Band bottom of a hexagonal array of antidots with space group P3̄m1

A particle in the infinite continuum has H = −∇²/(4π²) + V. The cell is spanned by two unit vectors 120° apart and a perpendicular one of length 1. With centres in fractional coordinates, V = 0.3 in balls of radius 0.32 centred at (1/3, 2/3, 0.2) and (2/3, 1/3, 0.8); and V = 0 elsewhere. Bound its least energy E₀.

Bounds are rounded outwards (lower ones down, upper ones up), and each term in a sum's upper bound is rounded up. Percentage widths come from the printed numbers.

The balls fill f = 2×(4π/3)×0.32³/(√3/2) ≈ 0.316984 of the cell. So ⟨V⟩ ≈ 0.095095, its variance is σ² ≈ 0.0194855, and 0 ≤ E₀ ≤ 0.09510. Wave vectors are listed in the reciprocal basis, so exp(2πi G·r) is periodic for integers G = (h, j, l), and |G|² = (4/3)[h² + hj + j² + 0.75l²]. The ground state is periodic, and every wave but the constant has kinetic energy t = |G|² ≥ 1. Temple's bound is ⟨V⟩ − σ²/(1 − ⟨V⟩) ≥ 0.0735. Capping all those t at 1 lowers H to 1 + V minus the projector on the constant. So E is a lower bound if 1 + V − E is positive, with harmonic mean at least 1. At E = 0.0778 that mean is 1/(0.316984/1.2222 + 0.683016/0.9222) ≈ 1.000007.

The Fourier coefficients are V(G) = V f F S, where F = 3(sin x − x cos x)/x³ at x = 2π|G| × radius, and S is the mean of exp(−2πi G·r) over the centres. Let w sum |V(G)|² over a set of equivalent G, so that by Parseval the w total σ². Off the constant, H ≥ t, so by the Schur complement any E below 1 with Σ w/(t − E) ≤ ⟨V⟩ − E is a lower bound. Try E = 0.08627, with F and w calculated from unrounded values:

G | count | t | x | F | S | w | w/(t − 0.08627) ≤
(0, 0, 1) | 2 | 1 | 2.01 | 0.650 | 0.309 | 0.000730 | 0.000799
(1, 0, 0) | 6 | 4/3 | 2.32 | 0.555 | −0.5 | 0.004178 | 0.003351
(1, 0, 1) | 6 | 7/3 | 3.07 | 0.325 | −0.978 | 0.005468 | 0.002434
(0, 1, 1) | 6 | 7/3 | 3.07 | 0.325 | 0.669 | 0.002559 | 0.001139
(1, 1, 0) | 6 | 4 | 4.02 | 0.083 | 1 | 0.000371 | 0.000095
(0, 0, 2) | 2 | 4 | 4.02 | 0.083 | −0.809 | 8.10×10⁻⁵ | 0.000021
(1, 1, 1) | 12 | 5 | 4.50 | −0.0004 | 0.309 | 1.33×10⁻⁹ | 0.000001
(2, 0, 0) | 6 | 16/3 | 4.64 | −0.020 | −0.5 | 5.59×10⁻⁶ | 0.000002
(1, 0, 2) | 6 | 16/3 | 4.64 | −0.020 | −0.105 | 2.44×10⁻⁷ | 0.000001
(0, 1, 2) | 6 | 16/3 | 4.64 | −0.020 | 0.914 | 1.86×10⁻⁵ | 0.000004

The remaining 0.006074, or 31% of σ², has t ≥ 19/3 and adds at most 0.000973. The total, 0.008820, is under ⟨V⟩ − E ≥ 0.008825, so E₀ ≥ 0.08627, which beats 0.0778.

Now keep all waves below t = Λ, and write [g] for a function's matrix in them. Schur's bound subtracts ([V²] − [V]²)/(Λ − E) from [V]. Capping the kinetic energy at Λ replaces [V] by [1/(Λ + V − E)]⁻¹ − Λ + E, since a positive g is at least [1/g]⁻¹. Either way, E is a lower bound if t plus that matrix has no eigenvalue below E.

waves | Λ | Ritz (upper) | Schur | capped | width/(⟨V⟩ − E₀) | time
1 | 1 | 0.096 | 0.074 | 0.077 | 256% | 4 ms
21 | 4 | 0.0882 | 0.0865 | 0.0865 | 23% | 6 ms
59 | 19/3 | 0.08802 | 0.08708 | 0.08711 | 12% | 10 ms
145 | 12 | 0.08777 | 0.08746 | 0.08746 | 4.2% | 26 ms
405 | 25 | 0.08771 | 0.08760 | 0.08760 | 1.5% | 0.3 s
1057 | 44 | 0.087686 | 0.087643 | 0.087643 | 0.58% | 3.1 s

So 0.087643 ≤ E₀ ≤ 0.087686. The table's percentages take ⟨V⟩ − E₀ as 0.007409. From 145 waves on, the width falls about as Λ^−1.5. The Ritz state has kinetic energy 0.0070, and 27% of its weight in the balls, which fill 32%.

Second-order perturbation theory has Σw/t ≈ 0.000730 + 0.003134 + 0.002343 + 0.001097 + 0.000093 + 0.000020 + 3×10⁻¹⁰ + 0.000001 + 5×10⁻⁸ + 0.000003, plus at most 0.000960. Its energy, in [0.08671, 0.08768], isn't placed on either side of E₀ by these bounds.

At other strengths:

V scaled by | ⟨V⟩ | capped, one wave | E₀ from 405 waves
−1 | −0.09510 | −0.11648 | [−0.10328, −0.10315]
0.25 | 0.02377 | 0.02258 | [0.023288, 0.023296]
1 | 0.09510 | 0.07780 | [0.08760, 0.08771]
4 | 0.38038 | 0.18916 | [0.2779, 0.2793]